Two electrons on a ring with two barriers

Two electrons (ħ = m = 1) move in the continuum on a ring of circumference 10, with −5 ≤ x ≤ 5, in the potential v(x) = 0.5χ[−2.75, −2.25] + 0.2χ[2, 3], where χ is 1 on its interval and 0 elsewhere. They have the softened Coulomb repulsion w(r) = 2/√(r² + 0.0625) along the chord r = (10/π)|sin(πΔx/10)|. E is the lowest singlet without flux. What does a flux Φ of half a quantum do?

Bounds, including those on w and one-electron levels, are rounded outwards (lower ones down, upper ones up). Gaps come from the printed numbers.

The lowest one-electron levels are:
Φ | orbital | free wavenumber | energy to first order in v | certified at least
0 | 1 | 0 | 0 + 0.045 | 0.039
0 | 2, 3 | ±(1/5)π | 0.197 + 0.045 ± 0.043 | 0.199, 0.279
0 | 4, 5 | ±(2/5)π | 0.790 + 0.045 ± 0.039 | 0.795, 0.873
½ | 1, 2 | ±(1/10)π | 0.049 + 0.045 ± 0.005 | 0.083, 0.090
Dropping w gives E ≥ 2 × 0.039 = 0.078, and w ≥ w(10/π) ≥ 0.626 raises that to 0.704.

A preliminary trial state gives E ≤ 0.91. Bazley's inequality w ≥ P[P(w + c)⁻¹P]⁻¹P − c holds for any projection P and shift c > 0. If P keeps the orbital products with energy under the cutoff 0.91 + c, all others stay at or above 0.91, and a finite matrix gives the bound. For the orbitals (1,1) alone, ⟨w⟩ ≈ 1.582 would become 1/0.5595 − 0.7 ≈ 1.087 at c = 0.7. The cutoff 1.61 keeps 13 singlets and gives 0.908. The final trial state's main configurations in the first eight orbitals have these uncertified weights.
orbitals | energy | in that matrix's lowest state | in the final trial state
(1,1) | 2 × 0.039 = 0.078 | 0.6716 | 0.6707
(2,2) | 2 × 0.199 = 0.398 | 0.2398 | 0.2404
(3,3) | 2 × 0.279 = 0.558 | 0.0863 | 0.0866
(1,5) | 0.039 + 0.873 = 0.912 | 0.0013 | 0.0012
(1,3) | 0.039 + 0.279 = 0.318 | 0.0009 | 0.0009
all others | – | 0.0001 | 0.0002

Rayleigh–Ritz gives upper bounds, and gaps are relative to w's effect, 0.831.
c | cutoff | states | lower | upper | gap | time
0.7 | 1.61 | 13 | 0.90843 | 0.90866 | 0.028% | 40 ms
3 | 3.91 | 34 | 0.908482 | 0.908532 | 0.0060% | 40 ms
10 | 10.91 | 94 | 0.908501 | 0.908517 | 0.0019% | 60 ms
So 0.908501 ≤ E ≤ 0.908517. The trial state has ⟨w⟩ ≈ 0.710 and largest natural occupations 1.345, 0.481, 0.174, under 0.001.

The same method encloses the other states.
state | bound without w | main orbitals and weight | lower | upper | minus E
lowest triplet at Φ = 0 | 0.238 | (1,2), 97% | 0.9651785 | 0.9651814 | [0.0566615, 0.0566804]
lowest singlet at Φ = ½ | 0.166 | (1,1), 40% | 0.964303 | 0.964315 | [0.055786, 0.055814]
lowest triplet at Φ = ½ | 0.173 | (1,2), 96% | 0.9095633 | 0.9095683 | [0.0010463, 0.0010673]
The flux raises the ground state by between 0.0010463 and 0.0010673. The ground state is a singlet at Φ = 0 and a triplet at Φ = ½.

Other repulsions give:
w | ground state at Φ = 0 | at Φ = ½ | shift
0.2/√(r² + 0.0625) | singlet [0.20739, 0.20741] | triplet [0.25200, 0.25201] | [0.04459, 0.04462]
0.5/√(r² + 0.0625) | singlet [0.34789, 0.34792] | triplet [0.36592, 0.36594] | [0.01800, 0.01805]
1/√(r² + 0.0625) | singlet [0.54513, 0.54515] | triplet [0.55090, 0.55092] | [0.00575, 0.00579]
3/√(r² + 0.0625) | singlet [1.25923, 1.25924] | triplet [1.25950, 1.25952] | [0.00026, 0.00029]